Certified correlations of the spin-(½, ½, 1) Heisenberg branched chain

Each cell n ∈ ℤ has spins aₙ, bₙ and cₙ of lengths ½, ½ and 1 (ħ = 1), and

H = Σₙ [aₙ·cₙ + cₙ·aₙ₊₁ − 0.75 aₙ·bₙ].

Bound the mean of O = cₙ·cₙ₊₁, averaged over n, in every ground state, and then other correlations.

Bounds are rounded outwards (lower ones down, upper ones up). Widths come from the printed bounds.

The spectrum of O runs from −2 to 1. A matrix-product state of bond dimension χ = 48 has energy at most U = −1.614 per cell. A ground state of H is a trial state for H + tΣₙO, so if that operator's energy is at least L(t), then t⟨O⟩ ≥ L(t) − U.

For t = 0.25, that operator is the sum of the translates of

K = a₂·c₂ + c₁·a₂ − 0.75 a₂·b₂ + 0.25 c₁·c₂.

For total spin 0, with c₁ + a₂ of length ½ or 3/2, the matrix is [[−15/16, −√2/2], [−√2/2, −7/16]]. The sectors of K begin at −1.4375 for total spin 0, −1.4375 for 1, −1.1875 for 2 and 1.0625 for 3. So ⟨O⟩ ≥ (−1.4375 + 1.614)/0.25 ≥ 0.706.

Averaged over translations, any state's density matrix on the consecutive sites a₁, b₁, c₁, a₂, b₂, c₂, a₃, b₃, c₃ (written a₁…c₃) has equal marginals on its first and last six spins. Minimizing the energy over all such matrices, at round values of t picked with hindsight from the optimization below, gives:

t | L(t) | ⟨O⟩
−2 | −3.568 | ≤ 0.977
−1 | −2.589 | ≤ 0.975
−0.5 | −2.107 | ≤ 0.986
0.1 | −1.5522 | ≥ 0.618
0.2 | −1.4671 | ≥ 0.734
0.5 | −1.428 | ≥ 0.372

With t optimized for each side, and shown rounded, the interval closes as follows. Each row rests on separate certificates, which are not printed. At infinite t, H drops out, which leaves a bound on O alone, such as an end of its spectrum. Widths are fractions of the operator's spectral range.

best cluster tried of each length, by L(0) | L(0) | best t (lower, upper) | ⟨O⟩ | width | time
c₁…c₂ | −1.688 | 0.25, −∞ | 0.705 to 1 | 9.8% | 0.08 s
b₁…c₂ | −1.688 | 0.25, −∞ | 0.705 to 1 | 9.8% | 0.1 s
a₁…c₂ | −1.688 | 0.252, −∞ | 0.708 to 1 | 9.7% | 0.2 s
c₁…c₃ | −1.646 | 0.242, −1.8 | 0.738 to 0.984 | 8.2% | 0.3 s
c₁…a₄ | −1.642 | 0.246, −1.1 | 0.745 to 0.975 | 7.7% | 0.4 s
a₁…c₃ | −1.642 | 0.254, −1.1 | 0.745 to 0.975 | 7.7% | 1 s

Without any U, a₁…c₃ allows −1.501 to 1; with U = −1.187 (χ = 1), −0.481 to 1; with U = −1.579 (χ = 2), 0.608 to 0.993; with U = −1.6 (χ = 4), 0.690 to 0.984; with U = −1.6109 (χ = 8), 0.733 to 0.977.

The same method bounds other means. The last two columns, from the density matrix that gives L(0) and from the trial state, are uncertified.

operator | spectral range | proved on a₁…c₃ | width | at L(0) | trial state
aₙ·cₙ | 1.5 | −0.844 to −0.590 | 17% | −0.730 | −0.719
aₙ·bₙ | 1 | 0.201 to 0.25 | 4.9% | 0.242 | 0.233
bₙ·cₙ | 1.5 | −0.854 to −0.461 | 26% | −0.682 | −0.634
bₙ·aₙ₊₁ | 1 | 0.162 to 0.25 | 8.8% | 0.229 | 0.203
aₙ·aₙ₊₁ | 1 | 0.156 to 0.238 | 8.2% | 0.206 | 0.187
bₙ·bₙ₊₁ | 1 | 0.075 to 0.25 | 18% | 0.246 | 0.233
cₙ·cₙ₊₁ | 3 | 0.745 to 0.975 | 7.7% | 0.901 | 0.834
bₙ·cₙ₊₁ | 1.5 | −0.778 to −0.301 | 32% | −0.577 | −0.442
cₙ·aₙ₊₂ | 1.5 | −0.533 to −0.233 | 20% | −0.401 | −0.314

These averages over n have consequences. The spins aₙ and cₙ are entangled for at least some n, as −0.59 < −0.5, the limit for separable states.